The critical coupling of a well with an algebraic tail in three dimensions

(a) A particle in three dimensions has H = p² − λv, with ħ = 1, v = y²(1 − y) and y = 1/(1 + r²). Enclose the coupling λ₁ above which it has a negative level.
(b) Enclose the coupling λ₁ above which it has a negative level with angular momentum ℓ = 1. The rest is as in (a).
(c) Enclose the coupling λ₁ above which it has a negative level with angular momentum ℓ = 3. The rest is as in (a).

Bounds are rounded outwards (lower ones down, upper ones up), and β is rounded up. Gaps and percentages come from the rounded numbers as printed.

(a) The lowest state f is radial. Here ∇²f = f″ + 2f′/r, with weight r². Below, f, g, h and both sides of the rule for −∇² carry an unwritten factor √y, which gives the zero-energy decay. Let G invert f ↦ −∇²f; here −∇² takes yⁿ to (4n + 2)[(n + 3/2)yⁿ⁺² − nyⁿ⁺¹]. Then 1/λ₁ is the top eigenvalue of the positive Birman–Schwinger operator K = Gv. The trace of K is ∫rv dr = 1/4, so λ₁ ≥ 4.

For f > 0 and g = Kf, −∇²g = vf, so Barta's inequality and the Rayleigh quotient of g give inf f/g ≤ λ₁ ≤ ∫vfg/∫vg². Integrals use ∫yⁿ⁺¹/∫yⁿ = (2n − 1)/(2(n + 1)) with that factor squared and the weight, in units of ∫y².

With f = 1, vf = y² − y³ and g = (1/15)h, where h = 3 − y.
  (3 − y)(f/g − 5) = 5y ≥ 0
  ∫vfh = 3 − 2 + 5/16 = 21/16
  ∫vh² = 9 − 15/2 + 35/16 − 7/32 = 111/32
So λ₁ ≥ 5 and λ₁ ≤ 15·(21/16)/(111/32) = 210/37 < 5.67568.

With f = 3 − y, vf = 3y² − 4y³ + y⁴ and g = (1/35)h, where h = 19 − 8y + y².
  (19 − 8y + y²)(f/g − 105/19) = 175y/19 − 105y²/19 = y(175/19 − 105y/19) ≥ 0
  ∫vfh = 57 − 50 + 135/8 − 21/8 + 21/128 = 2741/128
  ∫vh² = 361 − 665/2 + 1015/8 − 413/16 + 357/128 − 33/256 = 33849/256
So λ₁ ≥ 105/19 > 5.52631 and λ₁ ≤ 35·(2741/128)/(33849/256) < 5.66841.

By the trace, K's other eigenvalues are at most 1/4 − 33849/191870 ≤ 0.074 = β. This f has ∫vf² = 9 − 15/2 + 35/16 − 7/32 = 111/32, and Temple's inequality for K gives λ₁ ≥ (∫vfg − β∫vf²)/(∫vg² − β∫vfg) = (2741/4480 − 0.074·(111/32))/(33849/313600 − 0.074·(2741/4480)) > 5.66764.

So 5.66764 ≤ λ₁ ≤ 5.66841, a gap of 0.014% of λ₁ itself. Numerically (uncertified) λ₁ ≈ 5.668189. On the same scale the lower bounds 4.00000, 5.00000, 5.52631 and 5.66764 miss it by 29%, 12%, 2.5% and 0.0097%, and the upper bounds 5.67568 and 5.66841 by 0.13% and 0.0039%.

(b) Writing ψ = rYf(r), with Y a spherical harmonic, makes f a radial function in 5 dimensions, with ∇²f = f″ + 4f′/r and weight r⁴. Below, f, g, h and both sides of the rule for −∇² carry an unwritten factor y^(3/2), which gives the zero-energy decay. Let G invert f ↦ −∇²f; here −∇² takes yⁿ to (4n + 6)[(n + 5/2)yⁿ⁺² − nyⁿ⁺¹]. The trace of K is ∫rv dr/3 = 1/12, so λ₁ ≥ 12.

Integrals use ∫yⁿ⁺¹/∫yⁿ = (2n + 1)/(2(n + 3)) with that factor squared and the weight, in units of ∫y².

With f = 1, vf = y² − y³ and g = (1/105)h, where h = 5 − 3y.
  (5 − 3y)(f/g − 21) = 63y ≥ 0
  ∫vfh = 5 − 4 + 7/8 = 15/8
  ∫vh² = 25 − 55/2 + 91/8 − 27/16 = 115/16
So λ₁ ≥ 21 and λ₁ ≤ 105·(15/8)/(115/16) = 630/23 < 27.392.

With f = 5 − 3y, vf = 5y² − 8y³ + 3y⁴ and g = (1/63)h, where h = 13 − 12y + 3y².
  (13 − 12y + 3y²)(f/g − 121/5) = 2/5 + 507y/5 − 363y²/5 = y(507/5 − 363y/5) + 2/5 ≥ 0
  ∫vfh = 65 − 82 + 175/4 − 45/4 + 297/256 = 4265/256
  ∫vh² = 169 − 481/2 + 623/4 − 441/8 + 2673/256 − 429/512 = 19829/512
So λ₁ ≥ 121/5 = 24.2 and λ₁ ≤ 63·(4265/256)/(19829/512) < 27.102.

So 24.200 ≤ λ₁ ≤ 27.102, a gap of 11% of λ₁ itself. Numerically (uncertified) λ₁ ≈ 27.0530. On the same scale the lower bounds 12.000, 21.000 and 24.200 miss it by 56%, 22% and 11%, and the upper bounds 27.392 and 27.102 by 1.3% and 0.18%.

(c) Writing ψ = r³Yf(r), with Y a spherical harmonic, makes f a radial function in 9 dimensions, with ∇²f = f″ + 8f′/r and weight r⁸. Below, f, g, h and both sides of the rule for −∇² carry an unwritten factor y^(7/2), which gives the zero-energy decay. Let G invert f ↦ −∇²f; here −∇² takes yⁿ to (4n + 14)[(n + 9/2)yⁿ⁺² − nyⁿ⁺¹]. The trace of K is ∫rv dr/7 = 1/28, so λ₁ ≥ 28.

Integrals use ∫yⁿ⁺¹/∫yⁿ = (2n + 5)/(2(n + 7)) with that factor squared and the weight, in units of ∫y².

With f = 1, vf = y² − y³ and g = (1/693)h, where h = 9 − 7y.
  (9 − 7y)(f/g − 77) = 539y ≥ 0
  ∫vfh = 9 − 8 + 77/40 = 117/40
  ∫vh² = 81 − 207/2 + 385/8 − 637/80 = 1413/80
So λ₁ ≥ 77 and λ₁ ≤ 693·(117/40)/(1413/80) = 18018/157 < 114.8.

With f = 9 − 7y, vf = 9y² − 16y³ + 7y⁴ and g = (1/1001)h, where h = 103 − 140y + 49y².
  (103 − 140y + 49y²)(f/g − 87) = 48 + 5173y − 4263y² = y(5173 − 4263y) + 48 ≥ 0
  ∫vfh = 927 − 1454 + 18711/20 − 5733/20 + 4459/128 = 100311/640
  ∫vh² = 10609 − 39449/2 + 321937/20 − 282191/40 + 209573/128 − 40817/256 = 1797661/1280
So λ₁ ≥ 87 and λ₁ ≤ 1001·(100311/640)/(1797661/1280) < 111.8.

So 87.0 ≤ λ₁ ≤ 111.8, a gap of 23% of λ₁ itself. Numerically (uncertified) λ₁ ≈ 110.21. On the same scale the lower bounds 28.0, 77.0 and 87.0 miss it by 75%, 30% and 21%, and the upper bounds 114.8 and 111.8 by 4.2% and 1.4%.